Raising a lower bound with batches of operators: 6 electrons in 5 orbitals of chlorobenzene with its C7–H12 bond stretched to 1.55 Å

Chlorobenzene (C₆H₅Cl, SMILES Clc1ccccc1, with its heavy atoms numbered from the left), with its C7–H12 bond stretched from 1.08 to 1.55 Å. Bond lengths in Å: C2–C3 1.39; C5–C6, C6–C7, C2–C7 1.38. We keep 6 electrons in 5 delocalized RHF/6-31G orbitals, named by their main parts, and freeze the other 52. Filled in the mean field: 1 = p(Cl) + π(C3–C2–C7) + π(C5–C6–C7), 2 = p(Cl) − π(C3–C2–C7) − π(C5–C6–C7), 3 = p(Cl) − π(C3–C2–C7) + π(C5–C6–C7). Empty: 4 = π*(C3–C2–C7) − π*(C5–C6–C7), 5 = π*(C3–C2–C7) + π*(C5–C6–C7).

Let a_p and b_p remove an up and a down electron from orbital p, and E_pq = a_p†a_q + b_p†b_q. Then H = Σ h_pq E_pq + ½ Σ (pq|rs) (E_pq E_rs − δ_qr E_ps) is defined by these rounded integrals, with h_pq = h_qp and (pq|rs) = (qp|rs) = (rs|pq). Any others are set to zero. That can drop small repulsion integrals. With that and the rounding, this H is only a model of the active space. Energies are in millihartree.
h11 = −1837, h22 = −1674, h33 = −1557, h44 = −1316, h55 = −1315, h12 = 14, h13 = 54, h14 = 82, h15 = 32, h23 = −69, h24 = −2, h25 = 28, h34 = −123, h35 = −48, h45 = −92
(11|11) = 348, (11|22) = 291, (11|33) = 264, (11|44) = 254, (11|55) = 293, (22|22) = 309, (22|33) = 254, (22|44) = 256, (22|55) = 321, (33|33) = 291, (33|44) = 307, (33|55) = 282, (44|44) = 346, (44|55) = 315, (55|55) = 429
(12|12) = 98, (13|13) = 51, (14|14) = 32, (15|15) = 40, (23|23) = 65, (24|24) = 33, (25|25) = 56, (34|34) = 72, (35|35) = 40, (45|45) = 80
(11|12) = 33, (11|13) = −6, (11|14) = −31, (11|15) = −8, (11|23) = 59, (11|24) = 18, (11|25) = −11, (11|34) = 49, (11|35) = 33, (11|45) = 53, (22|12) = −11, (22|13) = 17, (22|14) = 2, (22|15) = 13, (22|23) = 2, (22|24) = −19, (22|25) = −7, (22|34) = 42, (22|35) = −12, (22|45) = −15, (33|12) = −16, (33|13) = −26, (33|14) = −12, (33|15) = −23, (33|23) = −10, (33|24) = 2, (33|25) = 14, (33|34) = −2, (33|35) = 8, (33|45) = 11, (44|12) = −47, (44|13) = −41, (44|14) = −16, (44|15) = −30, (44|23) = −33, (44|24) = −7, (44|25) = 16, (44|34) = −5, (44|45) = 3, (55|12) = −90, (55|13) = −35, (55|14) = −21, (55|15) = 11, (55|23) = −27, (55|24) = −33, (55|25) = −33, (55|34) = 56, (55|35) = −14, (55|45) = −4
(12|13) = 41, (12|14) = 7, (12|15) = −5, (12|23) = 55, (12|24) = 29, (12|25) = 21, (12|34) = −6, (12|35) = 22, (12|45) = 21, (13|14) = 27, (13|15) = 16, (13|23) = 5, (13|24) = −7, (13|25) = 13, (13|34) = 2, (13|35) = −16, (13|45) = −34, (14|15) = 17, (14|23) = −16, (14|24) = −16, (14|25) = 8, (14|34) = −19, (14|35) = −28, (14|45) = −35, (15|23) = 4, (15|24) = −2, (15|25) = −35, (15|34) = −14, (15|35) = −14, (15|45) = −12, (23|24) = 30, (23|25) = −15, (23|34) = 13, (23|35) = 32, (23|45) = 53, (24|25) = −13, (24|34) = −17, (24|35) = 31, (24|45) = 33, (25|34) = 11, (25|35) = −10, (25|45) = −21, (34|35) = 3, (34|45) = 6, (35|45) = 43

E₀ is the lowest energy of this finite-basis H for N↑ = 3 up and N↓ = 3 down electrons. Write u_p = a_p†a_p and d_p = b_p†b_p for the occupations. ⟨H⟩ is linear in the moments, the expectation values of normal-ordered products, which make up the reduced density matrices (RDMs). As H is real, we can take the state to be real, so that a product and its adjoint have the same moment. We also average every state over exchanging up and down, so that ⟨d1⟩ = ⟨u1⟩ and so on. Minimizing ⟨H⟩ over all values of the moments that meet a chosen set of necessary conditions is a semidefinite program, and gives a lower bound (the variational 2-RDM method, or bootstrap).

The N-representability conditions that we impose are:
- Sum rules: ⟨(N↑ − 3)X⟩ = ⟨(N↓ − 3)X⟩ = 0, where X is 1, a_p†a_q or b_p†b_q.
- Box bounds: a product of occupations has a moment between 0 and 1, and any other moment is within ±0.5.
- ⟨A†A⟩ ≥ 0 for each single operator A that is a product of one or two creators or annihilators.
- The square O†O has ⟨O†O⟩ ≥ 0 for every real combination O of the operators in a chosen basis, so that their moment matrix ⟨A†B⟩ is positive semidefinite. It has a block for each way of changing N↑ and N↓, up to exchanging them: a†a (with b†b and 1), a†b, aa, ba, a†a†, a†b†, a and a†. Complete blocks give the P (pair), Q (hole pair) and G (particle–hole) conditions.

This H is small enough to diagonalize, so we do that first. To make a trial state, we take the main kets of the exact lowest state, and optimize and round their amplitudes. This trial state, which we don't normalize, gives an upper bound. In its kets, pq creates the singlet pair a_p†b_q† + a_q†b_p†, and pp creates a_p†b_p†.
ψ = 500|11 22 33⟩ − 67|11 22 44⟩ − 30|11 33 55⟩ + 26|11 23 45⟩ − 22|13 22 45⟩ − 20|12 33 55⟩ − 19|22 33 55⟩ − 16|11 23 44⟩ − 15|11 33 44⟩ − 14|11 22 55⟩ + 14|11 25 34⟩ − 14|13 22 44⟩ − 13|22 33 44⟩ + 11|11 33 45⟩ − 9|15 22 34⟩ − 9|22 33 45⟩ + 6|11 44 55⟩ − 5|12 33 44⟩ − 5|13 22 55⟩ − 5|14 25 33⟩ + 4|12 44 55⟩ + 4|22 44 55⟩ − 3|11 23 55⟩ + 2|13 44 55⟩ + 2|23 44 55⟩
Its energy is U ≈ −6413.297, and its correlation energy, counted from its first ket, is 33. The orbitals hold 1.98, 1.98, 1.95, 0.06 and 0.03 electrons. By the gap we mean U minus the lower bound, and by a gain or loss a rise or fall of the lower bound. We also solve with complete blocks beforehand, and use that bound and E₀ to judge our progress and decide when to stop.

We start with these operators in the basis:
Complete blocks: a†b, aa, a†b†
The bound is then −6485.5.

For a large molecule, one solve for each operator is too slow, so here we add batches of up to 5. A candidate is an operator or small group that would give its block a negative eigenvalue at the minimizer, and its square is that of the lowest eigenvector. In each round we shortlist up to 80 candidates, by cheap estimates that use ψ. Choices are made before rounding, and ties or very near ties are broken arbitrarily. Gains, losses and computed bounds follow from the rounded gaps, so a very small gain or loss shows as zero. Moments, matrix entries, weights and other diagnostics are each rounded from unrounded values, so they can disagree in the last digits, or show as zero when small. Numbers are computed in floating point unless they are called proved. Proved bounds are rounded outwards, and the windows between them come from the printed numbers, as do percentages. By the minimizer we mean the optimal moments, taken near their analytic centre if they aren't unique.

If a square averages to −v at the minimizer, forcing it up to zero should raise the bound by about kv²/2, where k is its stiffness. A new operator often gains more than that, since it allows other squares too. One extra solve gives the stiffness of every square: 1/k = gᵀ(∇²Φ)⁻¹g, where g is the gradient of that average with respect to the independent moments, and Φ = −μ Σ log det is the interior-point solver's barrier, summed over the blocks and scalar inequalities, at the central path's point with μ = gap/200.

Candidates can overlap, if they push the minimizer the same way. With C_ij = g_iᵀ(∇²Φ)⁻¹g_j, the overlap of two is C_ij/√(C_ii C_jj), and a batch's joint estimate is the maximum of w·v − wᵀCw/2 over weights w ≥ 0. We fill batches in several ways: by violation per operator, by estimate per operator, by whatever adds most to the joint estimate per operator, and by estimate within each of the two most promising blocks, if that gives a full batch that is new. We then solve again for each batch and keep the best. The gains of single candidates and pairs are shown only for comparison, and the pairs are mostly those with the lowest and highest overlaps.

The dual solution is a certificate: it writes ⟨H⟩ as the bound plus nonnegative terms, such as weighted squares. A term's slack is its value in ψ, so the slacks add up to the gap and show where the bound, or ψ, falls short. In a tight certificate, an operator's square can therefore have a large weight only if the operator nearly annihilates ψ. A certificate's split into squares isn't unique, so squares that we quote in different places can come from different splits.

Round 1. The gap is 72.2.
The off-diagonal moments that lower the minimizer's energy most, relative to ψ, are ⟨a1†a3†a5a2⟩ = −0.16 (0.00 in ψ; coefficient 72 in ⟨H⟩, counting every term with this moment), ⟨a3†b3†b4a4⟩ = −0.21 (−0.13 in ψ; coefficient 144 in ⟨H⟩) and ⟨u2a1†a3⟩ = 0.06 (0.01 in ψ; coefficient −152 in ⟨H⟩).
The candidates in any of the batches:
add | lowest eigenvector of the enlarged matrix | eigenvalue −v | eigenvector's square in ψ | k | kv²/2 | gain
a1†a3†, a2†a4† | 0.7 a2†a4† + 0.7 a1†a3† | −0.19 | 0.003 | 270 | 4.9 | 3.0
a1†a3†, a2†a4†, a2†a5† | 0.7 a1†a3† + 0.5 a2†a4† + 0.4 a2†a5† | −0.23 | 0.004 | 600 | 16 | 10.8
a2†a3†, a3†a4† | 0.7 a2†a3† + 0.7 a3†a4† | −0.18 | 0.003 | 430 | 7.0 | 4.2
Some pairs of them:
one | other | overlap | gain from both
a1†a3†, a2†a4† | a2†a3†, a3†a4† | 0.10 | 10.5
a1†a3†, a2†a4†, a2†a5† | a2†a3†, a3†a4† | 0.17 | 21.7
The batches:
filled by | candidates | sum of estimates | joint estimate | gain
most violated | a1†a3†, a2†a4†; a2†a3†, a3†a4† | 11.9 | 11 | 10.5
highest estimates | a1†a3†, a2†a4†, a2†a5†; a2†a3†, a3†a4† | 23.0 | 20 | 21.7
best joint estimate | a1†a3†, a2†a4†, a2†a5†; a2†a3†, a3†a4† | 23.0 | 20 | 21.7
We keep a1†a3†, a2†a3†, a2†a4†, a2†a5† and a3†a4†. Since a2†a4† puts an electron into the nearly full orbital 2, it nearly annihilates ψ, and its square averages to only 0.0061 there. The new certificate has a2†a4† in the square of a2†a4† − 0.35 a3†a4† + 0.3 a1†a3† − 0.29 a2†a3† + …, with weight 74, and its cross terms with a2†a4† supply −53 of the coefficient −64 of ⟨u4a2†a3⟩ in ⟨H⟩.

Round 2. The gap is 50.5.
Slack in each block or other part of the certificate, leaving out any that rounds to zero: single operators 1, a†b 14, aa 22, a†a† 2, a†b† 12.
Terms with most slack, taking at most one from each block: the square of a5a4 + 0.54 a5a3 + 0.54 a5a1 + 0.53 a4a3 + … with weight 102 has 16; the square of a2†b2† + 0.94 a1†b1† + 0.87 a3†b3† − 0.67 a1†b2† + … with weight 69 has 8.
Off the diagonal, the energy is lowered most by ⟨a2†a3†a5a4⟩ = −0.17 (−0.03 in ψ; coefficient 80 in ⟨H⟩), ⟨a3†b3†b4a4⟩ = −0.19 (−0.13 in ψ; coefficient 144 in ⟨H⟩) and ⟨a2†b3†b5a4⟩ = −0.11 (−0.05 in ψ; coefficient 124 in ⟨H⟩).
The candidates in any of the batches:
add | eigenvector | −v | in ψ | k | kv²/2 | gain
a1†a2† | 0.7 a1†a2† + 0.7 a3†a4† + 0.2 a2†a5† − 0.05 a2†a4† + … | −0.12 | 0.002 | 620 | 4.5 | 5.2
a1†a2†, a1†a4†, a1†a5†, a3†a5† | 0.5 a1†a2† + 0.4 a2†a3† + 0.4 a1†a5† + 0.4 a3†a5† + … | −0.22 | 0.004 | 2000 | 48 | 16.5
a1†a4† | 0.7 a1†a4† + 0.6 a2†a3† + 0.2 a1†a3† + 0.1 a2†a5† + … | −0.13 | 0.002 | 220 | 1.9 | 5.2
a1†a5† | 0.8 a1†a5† + 0.6 a2†a3† + 0.1 a3†a4† + 0.09 a2†a4† + … | −0.054 | 0.0032 | 210 | 0.3 | 0.8
a3†a5† | 0.7 a2†a3† + 0.7 a3†a5† + 0.1 a2†a4† + 0.07 a2†a5† + … | −0.071 | 0.0087 | 620 | 1.6 | 1.7
a4†a5† | 0.7 a2†a3† − 0.5 a1†a3† + 0.4 a3†a4† + 0.2 a4†a5† + … | −0.030 | 0.027 | 2600 | 1.2 | 2.3
Some pairs of them:
one | other | overlap | gain from both
a1†a4† | a1†a5† | −0.59 | 9.6
a1†a4† | a3†a5† | 0.25 | 6.5
a1†a5† | a4†a5† | 0.17 | 3.8
The batches:
filled by | candidates | sum of estimates | joint estimate | gain
most violated | a1†a4†; a1†a2†; a3†a5†; a1†a5†; a4†a5† | 9.5 | 19 | 16.6
highest estimates | a1†a2†, a1†a4†, a1†a5†, a3†a5†; a4†a5† | 49.2 | 48 | 16.6
best joint estimate | a1†a2†, a1†a4†, a1†a5†, a3†a5†; a4†a5† | 49.2 | 48 | 16.6
We keep a1†a2†, a1†a4†, a1†a5†, a3†a5† and a4†a5†.

Round 3. The gap is 33.9.
The candidates in any of the batches:
add | eigenvector | −v | in ψ | k | kv²/2 | gain
a2†a3, b5†b4 | 0.7 a2†a3 + 0.7 b5†b4 | −0.025 | 0.0077 | 5200 | 1.6 | 2.7
a4†a5, b4†b5 | 0.7 a4†a5 + 0.7 b4†b5 | −0.030 | 0.021 | 1600 | 0.7 | 0.7
b2a2, b3a3, b4a4, b5a5 | 0.7 b4a4 + 0.6 b5a5 + 0.2 b3a3 + 0.1 b2a2 | −0.039 | 0.014 | 9000 | 6.8 | 6.4
Some pairs of them:
one | other | overlap | gain from both
a2†a3, b5†b4 | a4†a5, b4†b5 | 0.48 | 5.2
a2†a3, b5†b4 | b2a2, b3a3, b4a4, b5a5 | 0.12 | 8.3
a4†a5, b4†b5 | b2a2, b3a3, b4a4, b5a5 | 0.07 | 6.4
The batches:
filled by | candidates | sum of estimates | joint estimate | gain
most violated | a4†a5, b4†b5; a2†a3, b5†b4 | 2.3 | 1.6 | 5.2
highest estimates | b2a2, b3a3, b4a4, b5a5 | 6.8 | 6.8 | 6.4
best joint estimate | b2a2, b3a3, b4a4, b5a5 | 6.8 | 6.8 | 6.4
We keep b2a2, b3a3, b4a4 and b5a5. The new certificate has b2a2 in the square of b4a4 + 0.88 b5a5 + 0.19 b3a3 + 0.13 b2a2, with weight 120, and its cross terms with b2a2 supply 28 of the coefficient 112 of ⟨a2†b2†b5a5⟩ in ⟨H⟩.

Round 4. The gap is 27.54.
Off the diagonal, the energy is lowered most by ⟨a2†a3†a5a4⟩ = −0.15 (−0.03 in ψ; coefficient 80 in ⟨H⟩), ⟨a1†a3†a5a4⟩ = 0.13 (0.02 in ψ; coefficient −56 in ⟨H⟩) and ⟨a2†b3†b5a4⟩ = −0.09 (−0.05 in ψ; coefficient 124 in ⟨H⟩).
The candidates in any of the batches:
add | eigenvector | −v | in ψ | k | kv²/2 | gain
a2†a3, b5†b4 | 0.7 b5†b4 + 0.7 a2†a3 | −0.020 | 0.0081 | 5600 | 1.1 | 1.92
a2†a5, a4†a3, b3†b4, b5†b2 | 0.7 a2†a5 − 0.7 b3†b4 − 0.2 a4†a3 + 0.2 b5†b2 | −0.039 | 0.025 | 2900 | 2.2 | 3.30
a5†a4, b2†b3 | 0.7 a5†a4 + 0.7 b2†b3 | −0.020 | 0.0081 | 5600 | 1.1 | 1.92
b1a1 | 0.7 b4a4 + 0.7 b5a5 + 0.1 b3a3 + 0.08 b1a1 + … | −0.0067 | 0.0086 | 42000 | 0.94 | 1.17
b2a1 | 0.7 b4a4 + 0.7 b5a5 + 0.1 b3a3 − 0.08 b2a1 + … | −0.0055 | 0.010 | 68000 | 1.0 | 1.02
b5a1, b5a2 | 0.7 b4a4 + 0.5 b5a2 + 0.4 b5a5 − 0.4 b5a1 + … | −0.0084 | 0.0066 | 19000 | 0.67 | 0.65
b1a2 | 0.7 b4a4 + 0.7 b5a5 + 0.1 b3a3 − 0.08 b1a2 + … | −0.0055 | 0.010 | 68000 | 1.0 | 1.02
Some pairs of them:
one | other | overlap | gain from both
a2†a3, b5†b4 | a5†a4, b2†b3 | 1.00 | 2.84
a2†a5, a4†a3, b3†b4, b5†b2 | b1a1 | −0.14 | 4.73
a5†a4, b2†b3 | b1a2 | 0.06 | 2.90
b2a1 | b1a2 | 1.00 | 1.80
The batches:
filled by | candidates | sum of estimates | joint estimate | gain
most violated | a2†a3, b5†b4; a5†a4, b2†b3; b1a1 | 3.14 | 2.2 | 4.35
highest estimates | b2a1; b1a2; b1a1; a2†a3, b5†b4 | 4.04 | 2.5 | 4.91
best joint estimate | b2a1; a2†a5, a4†a3, b3†b4, b5†b2 | 3.2 | 3.5 | 4.26
block ba only | b2a1; b1a2; b1a1; b5a1, b5a2 | 3.61 | 1.9 | 3.64
We keep a2†a3, b5†b4, b1a1, b2a1 and b1a2. Since b5†b4 takes an electron from the nearly empty orbital 4, it nearly annihilates ψ, and its square averages to only 0.029 there. The new certificate has b5†b4 in the square of a2†a3 + 0.71 b5†b4, with weight 136, and its cross terms with b5†b4 supply 194 of the coefficient 212 of ⟨a2†b4†b5a3⟩ in ⟨H⟩.

Round 5. The gap is 22.63.
The candidates in any of the batches:
add | eigenvector | −v | in ψ | k | kv²/2 | gain
a1†a3 | 0.6 a1†a3 − 0.6 b5†b4 − 0.5 a2†a3 | −0.0080 | 0.0055 | 19000 | 0.61 | 1.19
a2†a1 | 0.8 a2†a3 + 0.5 b5†b4 − 0.3 a2†a1 | −0.0035 | 0.0055 | 39000 | 0.24 | 0.60
a3†a5 | 0.6 b5†b4 + 0.6 a2†a3 + 0.5 a3†a5 | −0.0075 | 0.0080 | 27000 | 0.76 | 1.22
u4 | 0.8 a2†a3 + 0.5 b5†b4 − 0.2 u4 | −0.0028 | 0.0048 | 60000 | 0.24 | 0.56
a5†a4 | 0.8 a2†a3 + 0.5 b5†b4 + 0.3 a5†a4 | −0.0049 | 0.0070 | 17000 | 0.20 | 0.74
b1†b3 | 0.7 a2†a3 + 0.5 b5†b4 − 0.5 b1†b3 | −0.0045 | 0.0046 | 26000 | 0.26 | 0.60
b3a1 | 0.7 b5a5 + 0.7 b4a4 + 0.1 b3a3 − 0.05 b3a1 + … | −0.0022 | 0.0046 | 130000 | 0.31 | 0.45
b3a2 | 0.7 b5a5 + 0.7 b4a4 + 0.1 b3a3 − 0.06 b3a2 + … | −0.0028 | 0.0050 | 100000 | 0.39 | 0.55
b5a2 | 0.7 b4a4 + 0.6 b5a5 + 0.4 b5a2 + 0.1 b3a3 + … | −0.0045 | 0.0058 | 44000 | 0.45 | 0.76
b4a3 | 0.7 b5a5 + 0.5 b4a3 + 0.4 b4a4 + 0.1 b3a3 + … | −0.0094 | 0.0048 | 18000 | 0.80 | 1.17
b4a3, b3a4 | 0.7 b5a5 + 0.5 b4a3 + 0.5 b3a4 + 0.3 b4a4 + … | −0.020 | 0.0039 | 6800 | 1.4 | 1.40
b3a4 | 0.7 b5a5 + 0.5 b3a4 + 0.4 b4a4 + 0.1 b3a3 + … | −0.0094 | 0.0048 | 18000 | 0.80 | 1.17
b2a5 | 0.7 b4a4 + 0.6 b5a5 + 0.4 b2a5 + 0.1 b3a3 + … | −0.0045 | 0.0058 | 44000 | 0.45 | 0.76
Some pairs of them:
one | other | overlap | gain from both
a3†a5 | a5†a4 | −0.10 | 1.90
u4 | b2a5 | −0.21 | 1.51
b5a2 | b2a5 | 1.00 | 0.94
b4a3 | b3a4 | 1.00 | 1.40
The batches:
filled by | candidates | sum of estimates | joint estimate | gain
most violated | b4a3, b3a4; a1†a3; a3†a5; a5†a4 | 2.97 | 2.3 | 4.07
highest estimates | b4a3; b3a4; a3†a5; a1†a3; b5a2 | 3.42 | 2.0 | 3.25
best joint estimate | b4a3; a1†a3; b5a2; b3a1; b1†b3 | 2.43 | 2.5 | 3.77
block a†a only | a3†a5; a1†a3; b1†b3; a2†a1; u4 | 2.11 | 1.5 | 3.62
block ba only | b4a3; b3a4; b5a2; b2a5; b3a2 | 2.89 | 1.4 | 2.19
We keep a1†a3, a3†a5, a5†a4, b4a3 and b3a4. The new certificate has a5†a4 in the square of b5†b4 + 0.94 a2†a3 − 0.91 a1†a3 + 0.35 a5†a4 + …, with weight 122, and its cross terms with a5†a4 supply 87 of the coefficient 160 of ⟨a4†b5†b4a5⟩ in ⟨H⟩.

Round 6. The gap is 18.56.
Off the diagonal, the energy is lowered most by ⟨a2†a3†a5a4⟩ = −0.11 (−0.03 in ψ; coefficient 80 in ⟨H⟩), ⟨a1†a3†a5a4⟩ = 0.08 (0.02 in ψ; coefficient −56 in ⟨H⟩) and ⟨a2†b3†b5a4⟩ = −0.076 (−0.051 in ψ; coefficient 124 in ⟨H⟩).
The candidates in any of the batches:
add | eigenvector | −v | in ψ | k | kv²/2 | gain
a1†a2 | 0.6 a1†a3 − 0.5 b5†b4 − 0.4 a1†a2 − 0.4 a2†a3 + … | −0.0027 | 0.0042 | 61000 | 0.22 | 0.61
a2†a1 | 0.6 a2†a3 + 0.5 b5†b4 − 0.4 a1†a3 − 0.3 a2†a1 + … | −0.0021 | 0.0052 | 77000 | 0.17 | 0.51
a4†a2 | 0.6 b5†b4 + 0.5 a2†a3 − 0.5 a1†a3 + 0.06 a4†a2 + … | −0.0014 | 0.0075 | 170000 | 0.17 | 0.35
b1†b3 | 0.5 b1†b3 − 0.5 a2†a3 − 0.5 b5†b4 − 0.3 a5†a4 + … | −0.0054 | 0.0027 | 17000 | 0.25 | 0.29
b2†b3 | 0.5 b2†b3 − 0.5 a1†a3 + 0.5 b5†b4 + 0.4 a5†a4 + … | −0.0070 | 0.0030 | 12000 | 0.29 | 0.33
b4†b5 | 0.5 b4†b5 − 0.5 a1†a3 + 0.5 a2†a3 + 0.5 b5†b4 + … | −0.0035 | 0.0080 | 24000 | 0.15 | 0.42
b3a1 | 0.7 b5a5 + 0.7 b4a4 + 0.1 b3a3 − 0.05 b3a1 + … | −0.0024 | 0.0049 | 97000 | 0.28 | 0.49
b3a2 | 0.7 b5a5 + 0.7 b4a4 + 0.1 b3a3 − 0.05 b3a2 + … | −0.0019 | 0.0047 | 99000 | 0.18 | 0.36
b5a2 | 0.7 b5a5 + 0.7 b4a4 + 0.2 b5a2 + 0.1 b3a3 + … | −0.00059 | 0.0052 | 85000 | 0.01 | 0.05
b1a3 | 0.7 b5a5 + 0.7 b4a4 + 0.1 b3a3 − 0.05 b1a3 + … | −0.0024 | 0.0049 | 97000 | 0.28 | 0.49
b2a3 | 0.7 b5a5 + 0.7 b4a4 + 0.1 b3a3 − 0.05 b2a3 + … | −0.0019 | 0.0047 | 99000 | 0.18 | 0.36
Some pairs of them:
one | other | overlap | gain from both
b1†b3 | b4†b5 | −0.19 | 0.89
b1†b3 | b2a3 | 0.03 | 0.60
b3a1 | b1a3 | 1.00 | 0.78
b3a2 | b2a3 | 1.00 | 0.55
The batches:
filled by | candidates | sum of estimates | joint estimate | gain
most violated | b2†b3; b1†b3; b4†b5; a1†a2; b3a1 | 1.19 | 1.2 | 2.00
highest estimates | b3a1; b1a3; b2†b3; b1†b3; a1†a2 | 1.32 | 0.89 | 1.68
best joint estimate | b3a1; b1†b3; b4†b5; a1†a2; a2†a1 | 1.07 | 1.2 | 2.30
block a†a only | b2†b3; b1†b3; a1†a2; a2†a1; a4†a2 | 1.10 | 0.82 | 1.80
block ba only | b3a1; b1a3; b3a2; b2a3; b5a2 | 0.93 | 0.38 | 1.65
We keep a1†a2, a2†a1, b1†b3, b4†b5 and b3a1. The new certificate has b4†b5 in the square of a2†a3 + 0.99 b5†b4 − 0.86 a1†a3 + 0.41 b4†b5 + …, with weight 124, and its cross terms with b4†b5 supply 100 of the coefficient 212 of ⟨a2†b5†b4a3⟩ in ⟨H⟩.

Round 7. The gap is 16.26.
Terms with most slack: the square of a2†a3† − 0.72 a1†a3† + 0.55 a1†a2† + 0.21 a4†a5† + … with weight 187 has 4.8; the square of a5†b5 + 0.59 a2†b5 − 0.46 a1†b5 − 0.32 a4†b4 + … with weight 186 has 2.9.
The candidates in any of the batches:
add | eigenvector | −v | in ψ | k | kv²/2 | gain
a3†a2 | 0.8 b4†b5 + 0.5 a3†a2 − 0.2 a1†a3 + 0.2 b5†b4 + … | −0.0054 | 0.0058 | 23000 | 0.34 | 0.78
a3†a4, a5†a2, b2†b5, b4†b3 | 0.7 b2†b5 − 0.6 a3†a4 − 0.2 b4†b3 + 0.1 a5†a2 + … | −0.024 | 0.014 | 4400 | 1.3 | 1.96
b3a2 | 0.7 b4a4 + 0.7 b5a5 + 0.1 b3a3 − 0.05 b3a2 + … | −0.0019 | 0.0038 | 89000 | 0.16 | 0.34
b1a3 | 0.7 b5a5 + 0.7 b4a4 + 0.1 b3a3 − 0.04 b1a3 + … | −0.0012 | 0.0035 | 170000 | 0.12 | 0.24
b2a3 | 0.7 b4a4 + 0.7 b5a5 + 0.1 b3a3 − 0.05 b2a3 + … | −0.0019 | 0.0038 | 89000 | 0.16 | 0.34
b5a4 | 0.7 b5a5 + 0.7 b4a4 + 0.2 b5a4 + 0.1 b3a3 + … | −0.00042 | 0.0038 | 120000 | 0.01 | 0.05
b4a5 | 0.7 b5a5 + 0.7 b4a4 + 0.1 b3a3 + 0.09 b4a5 + … | −0.00012 | 0.0040 | 190000 | <0.01 | 0.01
Some pairs of them:
one | other | overlap | gain from both
a3†a4, a5†a2, b2†b5, b4†b3 | b1a3 | −0.06 | 2.23
b3a2 | b2a3 | 1.00 | 0.52
b3a2 | b4a5 | 0.71 | 0.34
b5a4 | b4a5 | 0.93 | 0.05
The batches:
filled by | candidates | sum of estimates | joint estimate | gain
most violated | a3†a4, a5†a2, b2†b5, b4†b3; a3†a2 | 1.64 | 1.3 | 2.39
highest estimates | a3†a2; a3†a4, a5†a2, b2†b5, b4†b3 | 1.64 | 1.3 | 2.39
best joint estimate | a3†a2; a3†a4, a5†a2, b2†b5, b4†b3 | 1.64 | 1.3 | 2.39
block ba only | b2a3; b3a2; b1a3; b5a4; b4a5 | 0.45 | 0.22 | 0.88
We keep a3†a2, a3†a4, a5†a2, b2†b5 and b4†b3. To see why b2†b5 and a5†a2 go together, note that b2†b5|11 33 55⟩ = a5†a2|11 22 33⟩. These kets have amplitudes −30 and 500 in ψ, so they cancel in b2†b5 + 0.06 a5†a2. Its square averages to 0.0036 in ψ, against 0.0072 for b2†b5 alone. The new certificate has a5†a2 in the square of b2†b5 − 0.68 a3†a4 − 0.17 b4†b3 + 0.12 a5†a2 + …, with weight 102, and its cross terms with a5†a2 supply 25 of the coefficient 112 of ⟨a2†b2†b5a5⟩ in ⟨H⟩.

Round 8. The gap is 13.87.
The candidates in any of the batches:
add | eigenvector | −v | in ψ | k | kv²/2 | gain
a3†a1 | 0.8 b4†b5 + 0.4 a3†a2 − 0.4 a3†a1 + 0.2 b1†b3 + … | −0.0058 | 0.0030 | 21000 | 0.35 | 0.74
a4†a2, b3†b5, b4†b1 | 0.6 b3†b5 + 0.6 a3†a5 − 0.4 b2†b5 + 0.3 a3†a4 + … | −0.020 | 0.014 | 9900 | 2.0 | 3.46
a5†a1 | 0.7 b2†b5 − 0.6 a3†a4 − 0.1 b4†b3 − 0.09 a5†a1 + … | −0.0071 | 0.0068 | 44000 | 1.1 | 1.01
a5†a1, b1†b5 | 0.6 a3†a4 + 0.6 b1†b5 − 0.4 b2†b5 + 0.2 b4†b3 + … | −0.016 | 0.0092 | 8000 | 1.0 | 1.63
b1†b5, b4†b2 | 0.7 b1†b5 + 0.5 a3†a4 − 0.3 a3†a5 − 0.2 b2†b5 + … | −0.014 | 0.010 | 11000 | 1.1 | 1.81
b4†b1 | 0.8 b2†b5 − 0.5 a3†a4 − 0.4 a3†a5 + 0.09 b4†b1 + … | −0.0072 | 0.0088 | 28000 | 0.73 | 1.26
b4†b2 | 0.5 b2†b5 − 0.5 a3†a4 + 0.5 a3†a5 + 0.07 b4†b2 + … | −0.0023 | 0.0042 | 51000 | 0.13 | 0.35
d5 | 0.5 a1†a2 − 0.5 d5 + 0.3 a2†a1 + 0.3 b2†b5 + … | −0.0045 | 0.0034 | 43000 | 0.44 | 0.86
b3a2 | 0.7 b5a5 + 0.7 b4a4 + 0.1 b3a3 − 0.05 b3a2 + … | −0.0019 | 0.0032 | 92000 | 0.17 | 0.31
b1a3 | 0.7 b5a5 + 0.7 b4a4 + 0.1 b3a3 − 0.04 b1a3 + … | −0.0014 | 0.0030 | 150000 | 0.15 | 0.24
b2a3 | 0.7 b5a5 + 0.7 b4a4 + 0.1 b3a3 − 0.05 b2a3 + … | −0.0019 | 0.0032 | 91000 | 0.16 | 0.32
b5a4 | 0.7 b5a5 + 0.6 b4a4 + 0.2 b5a4 + 0.1 b3a3 + … | −0.00061 | 0.0033 | 110000 | 0.02 | 0.08
b1a5 | 0.7 b5a5 + 0.7 b4a4 + 0.1 b3a3 + 0.1 b1a5 + … | −0.00012 | 0.0035 | 170000 | <0.01 | 0.01
Some pairs of them:
one | other | overlap | gain from both
a4†a2, b3†b5, b4†b1 | a5†a1 | −0.08 | 4.56
b4†b1 | b4†b2 | −0.29 | 1.78
b3a2 | b2a3 | 1.00 | 0.49
b1a3 | b1a5 | 0.66 | 0.25
The batches:
filled by | candidates | sum of estimates | joint estimate | gain
most violated | a5†a1, b1†b5; b4†b1; a3†a1; d5 | 2.52 | 2.0 | 3.82
highest estimates | a5†a1; b4†b1; b1†b5, b4†b2; d5 | 3.37 | 2.3 | 4.95
best joint estimate | a5†a1; a4†a2, b3†b5, b4†b1; b4†b2 | 3.23 | 3.5 | 5.59
block ba only | b2a3; b3a2; b1a3; b5a4; b1a5 | 0.50 | 0.23 | 0.80
We keep a4†a2, a5†a1, b3†b5, b4†b1 and b4†b2.

With 39 operators added, the bound is −6421.58 and the gap is 8.28. We stop here to keep the program small.

To judge what completing one block would gain, we can add up kv²/2 over the negative eigenvectors that it would have at the last minimizer:
block | lowest eigenvalue | Σ kv²/2 | gain
a†a | −0.030 | 2.8 | 5.88
ba | −0.013 | 1.4 | 2.50
Completing every block, which gives all of P, Q and G, would leave a gap of 1.965. Adding the T1 and T2 conditions as well, ⟨O†O + OO†⟩ ≥ 0 for every cubic O, would leave 0.167.

Call an orbital full if it holds over 1.5 electrons in ψ, empty if under 0.5, and otherwise half-full. This is what the bound loses when a whole class of operators is taken out of the basis, leaving aside the constant and any linear operators:
takes electrons from | puts them into | operators | loss
full | full | 15 | 7.22
empty | full | 10 | 72.4
full | empty | 12 | 23.9
empty | empty | 7 | 137.2
full, full | – | 9 | 4.66
empty, full | – | 8 | 0.13
empty, empty | – | 3 | 4.66
– | full, full | 12 | 67.8
– | empty, full | 18 | 44.8
– | empty, empty | 5 | 8.87

The sum-of-squares certificate for the conditions that we chose, rounded to rational numbers and verified in exact arithmetic, proves E₀ ≥ −6421.58. These are some of its main squares:
weight | operator | slack
221 | a1†b5 − 0.35 a3†b4 + 0.32 a1†b4 + 0.32 a4†b4 + … | 0.7
155 | a3†b3† + 0.37 a2†b2† + 0.21 a1†b5† + 0.21 a5†b1† + … | 0.1
143 | a2†b5 + 0.4 a5†b5 + 0.37 a4†b5 − 0.34 a2†b4 + … | 0.6
133 | b5a5 + 0.77 b4a4 + 0.14 b3a3 − 0.13 b4a3 + … | 0.7
130 | b2†b5 − 0.69 a3†a4 − 0.34 a3†a5 + 0.23 a1†a3 + … | 0.7
104 | b3†b5 + 0.83 a3†a5 + 0.54 a2†a3 + 0.5 b5†b4 + … | 1.2
Note that b4a4|11 22 44⟩ = b3a3|11 22 33⟩. These kets have amplitudes −67 and 500 in ψ, so they cancel in b4a4 + 0.13 b3a3. Its square averages to 0.0053 in ψ, against 0.023 for b4a4 alone.

With the trial state, we have proved −6421.58 ≤ E₀ ≤ −6413.29, a window of 8.29, or 25% of ψ's correlation energy. Our earlier diagonalization gave E₀ ≈ −6413.46, so the lower bound is off by 8.12 and the upper by 0.17.